Two-sided bounds on the ionization energies of formyl fluoride

Formyl fluoride, CHFO, has the SMILES FC=O, whose order numbers its heavy atoms. It is held planar, with these (y, z) in Å: F1 (−0.53, −1.15), C2 (0.02, 0.08), O3 (−0.61, 1.08), H on C2 (1.12, −0.01). Ĥ is the Coulomb Hamiltonian of 18 electrons (6 more are frozen) in 11 orbitals: 4a′² 5a′² 6a′² 7a′² 8a′² 1a″² 9a′² 2a″² 10a′² of Hartree–Fock (RHF) in cc-pVDZ, and the lowest 2 of the 4 virtual combinations closest to the STO-3G space. Its rounded integrals define a finite-basis problem, not the continuum one. Energies are in eV, with totals counted from E(RHF) = −212.762 Eh. The Fock levels are 4a′ −45.31 (82% on F1), 5a′ −39.34 (64% on O3), 6a′ −24.65 (39% on F1), 7a′ −21.37 (46% on F1), 8a′ −19.71 (59% on O3), 1a″ −19.63 (78% on F1), 9a′ −17.21 (56% on F1), 2a″ −14.99 (62% on O3), 10a′ −13.76 (75% on O3), 3a″ 6.04 (63% on C2) and 11a′ 12.92 (54% on C2). Percentages are uncertified weights of orbitals on atoms and, below, of vectors in excitations i → a of the RHF determinant (only the largest are listed).

ψ is the lowest of 642 ¹A′ states (in Cs). Bound the vertical ionization energies I₁ ≤ I₂ ≤ …, counted within each symmetry, to ²A′ and ²A″ states of CHFO⁺ in the same orbitals, with trial spaces of up to n + 1 holes and n particles (1h, 2h1p, …) and sharp floors under higher levels. Bounds are rounded outwards. Widths are taken from the printed bounds; other table entries, intermediate steps and diagnostics use unrounded values.

As exceptions, the intervals for I + ε and comparisons between bounds come from the printed numbers. In the tables, the Ritz value θ₁ is an upper bound, and so is rounded up.

A converged Temple bound fixes ψ's energy at −1.5429. Counted from there, Ritz values θ_j are upper bounds on I_j. Let W be the Gram matrix of their residuals, with W₁₁ = σ₁². Let β_m be level m + 1, rounded down after an untimed diagonalization and proved by a Cholesky factorization, so that I_(m+1) ≥ β_m. If θ_m < β_m, the eigenvalues of the m×m matrix θ_j δ_jk − W_jk/√((β_m − θ_j)(β_m − θ_k)) are lower bounds on I₁ to I_m (Lehmann; Temple for m = 1).

²A′ has 2760 states, beginning with 91% 10a′ hole, 87% 9a′ hole, 84% 8a′ hole and 78% 7a′ hole, and β₁ = 15.41, β₂ = 17.81 and β₃ = 19.12. The bare 10a′ hole has θ = 13.758 + 1.543, and 41% of its variance is from 2h1p terms; its largest part is 15% 2a″ 10a′ → 3a″. At 3h2p, θ₁ = 12.622, θ₂ = 15.518, W₁₁ = 5.589, W₂₂ = 7.394 and |W₁₂| = 0.06327. Temple gives I₁ ≥ 12.622 − 5.589/(15.41 − 12.622) ≈ 10.61. For m = 2 the diagonal is 12.622 − 5.589/5.188 = 11.54 and 15.518 − 7.394/2.292 = 12.29, and the coupling 0.06327/√(5.188×2.292) = 0.0183, so I₁ ≥ 11.54 and I₂ ≥ 12.29.
space | size | ms | θ₁ | σ₁ | I₁ ≥ (m = 1) | I₁ ≥ (m = 2) | I₁ ≥ (m = 3) | I₂ without β₁ | I₃ without β₂
1h | 7 | 18 | 15.31 | 10.1 | −925 | – | – | ≤ 18.75 | ≤ 21.26
2h1p | 88 | 18 | 13.61 | 7.17 | −14.94 | −38.11 | −445 | [1.39, 16.82] | [4.31, 19.01]
3h2p | 610 | 41 | 12.63 | 2.36 | 10.61 | 11.54 | 11.62 | [12.29, 15.52] | [13.53, 17.92]
4h3p | 1780 | 660 | 12.554 | 0.801 | 12.328 | 12.430 | 12.455 | [15.11, 15.43] | [17.26, 17.82]
At 4h3p, m = 3 is 2.3 times as tight as Temple.

²A″ has 2685 states, beginning with 89% 2a″ hole, 82% 1a″ hole, 67% 10a′² → 3a″ and 80% 9a′ 10a′ → 3a″, and β₁ = 17.64, β₂ = 20.71 and β₃ = 21.78. The bare 2a″ hole has θ = 14.987 + 1.543, and 42% of its variance is from 2h1p terms; its largest part is 7.9% 2a″² → 3a″. At 3h2p, Temple gives I₁ ≥ 14.281 − 2.214²/(17.64 − 14.281) ≈ 12.82.
space | size | ms | θ₁ | σ₁ | I₁ ≥ (m = 1) | I₁ ≥ (m = 2) | I₁ ≥ (m = 3) | I₂ without β₁
1h | 2 | 22 | 16.53 | 8.79 | −53.03 | – | – | ≤ 21.18
2h1p | 83 | 26 | 15.26 | 7.11 | −5.90 | −12.33 | – | [6.00, 19.04]
3h2p | 605 | 65 | 14.29 | 2.21 | 12.82 | 13.44 | −19.86 | [15.78, 17.75]
4h3p | 1775 | 550 | 14.216 | 0.709 | 14.068 | 14.136 | 14.147 | [17.44, 17.66]
At 4h3p, m = 3 is 2.1 times as tight as Temple. At 3h2p, m = 3 is 23 times looser than Temple.

The best bounds, including those from β, compare with Koopmans' theorem (ε is the Fock level, as rounded) as follows, for the distinct tabulated levels enclosed to within 2 eV:
state | largest part | I | width/I | Koopmans' −ε | I + ε
1 ²A′ | 91% 10a′ hole | [12.455, 12.554] | 0.79% | 13.76 | [−1.305, −1.206]
1 ²A″ | 89% 2a″ hole | [14.147, 14.216] | 0.49% | 14.99 | [−0.843, −0.774]
2 ²A′ | 87% 9a′ hole | [15.41, 15.43] | 0.13% | 17.21 | [−1.80, −1.78]
2 ²A″ | 82% 1a″ hole | [17.64, 17.66] | 0.11% | 19.63 | [−1.99, −1.97]
3 ²A′ | 84% 8a′ hole | [17.81, 17.82] | 0.056% | 19.71 | [−1.90, −1.89]